Two strictly correlated electrons in a super-Gaussian dot with a dome-shaped core

In the continuous plane, two electrons have a density ρ that is the sum of a part ∝ (1 − r²/4) for r < 2, holding 0.5, and a part ∝ exp(−r³/125), holding 1.5. Pairs at distance d repel with w = 1/d. V is the least mean repulsion of any plan, a joint distribution of the two positions with density ρ.

Bounds on the repulsion are rounded outwards (lower ones down, upper ones up). Gaps come from the printed numbers.

The distance is at most r₁ + r₂, with equality on opposite sides of the centre. Its mean is therefore at most ∫rρ ≈ 0.5·(16/15) + 1.5·3.692 ≈ 6.071, and as w is falling and convex, V ≥ w(∫rρ) ≥ 0.164. Placing the second electron at −r₁ gives V ≤ ∫ρ/(4r) ≤ 0.316. Convexity also makes it best to match small radii with large ones, since swapping partners brings two distances closer together whenever one pair has both larger radii. With N(r) the mean number within r, the optimal plan has N(r₁) = t and N(r₂) = 2 − t, for t uniform in (0, 1). The two radii meet at r = 2.84.

To bound its energy, cut t into K equal slices. Since w is convex, a pair's mean repulsion in a slice is at least w at its mean distance (Jensen), and at most the chord of w there, drawn across all distances that the positions' ranges allow (w at the least, if they are unbounded). For K = 5, with the chords from unrounded radii:
t | inner radius | outer radius | mean distance | repulsion ≥ | ≤
0 to 0.2 | 0 to 0.823 | 5.65 to ∞ | 0.5408 + 6.546 | 0.1411 | 0.1771
0.2 to 0.4 | 0.823 to 1.22 | 4.75 to 5.65 | 1.026 + 5.172 | 0.1613 | 0.1631
0.4 to 0.6 | 1.22 to 1.59 | 4.07 to 4.75 | 1.40 + 4.41 | 0.1721 | 0.1737
0.6 to 0.8 | 1.59 to 2.16 | 3.46 to 4.07 | 1.84 + 3.76 | 0.1785 | 0.1805
0.8 to 1 | 2.16 to 2.84 | 2.84 to 3.46 | 2.511 + 3.154 | 0.1765 | 0.1790

Averaging over the slices, with the last upper bound standing for V in gap/V:
K | V ≥ | V ≤ | gap/V | time
1 | 0.164 | 0.352 | 113% | <0.01 s
2 | 0.165 | 0.209 | 26% | 0.01 s
5 | 0.16590 | 0.17468 | 5.3% | 0.04 s
20 | 0.16609 | 0.16709 | 0.60% | 0.02 s
100 | 0.166116 | 0.166218 | 0.061% | 0.09 s
500 | 0.1661191 | 0.1661318 | 0.0076% | 0.5 s

The dual certificate is the Kantorovich potential u, with u′(r) = w′(r + f), where f is the partner's radius, and u(∞) = 0. Then u(r₁) + u(r₂) − w(d) is greatest on the plan, where it equals 0.327, so V = ∫ρu − 0.327. Uncertified values:
r | N(r) | f | w(r + f) | u(r) | u(f)
0.18 | 0.010 | 8.03 | 0.122 | 0.325 | 0.124
0.4 | 0.050 | 6.95 | 0.136 | 0.321 | 0.142
0.71 | 0.152 | 5.95 | 0.150 | 0.315 | 0.162
1 | 0.285 | 5.22 | 0.161 | 0.308 | 0.180
1.3 | 0.445 | 4.59 | 0.170 | 0.300 | 0.197
1.6 | 0.603 | 4.06 | 0.177 | 0.291 | 0.213
2 | 0.759 | 3.58 | 0.179 | 0.278 | 0.228
2.5 | 0.895 | 3.17 | 0.176 | 0.262 | 0.241
3 | 1.050 | 2.68 | 0.176 | 0.247 | 0.257
3.8 | 1.312 | 1.79 | 0.179 | 0.221 | 0.285
4.8 | 1.612 | 1.20 | 0.167 | 0.191 | 0.303
6 | 1.856 | 0.691 | 0.149 | 0.161 | 0.315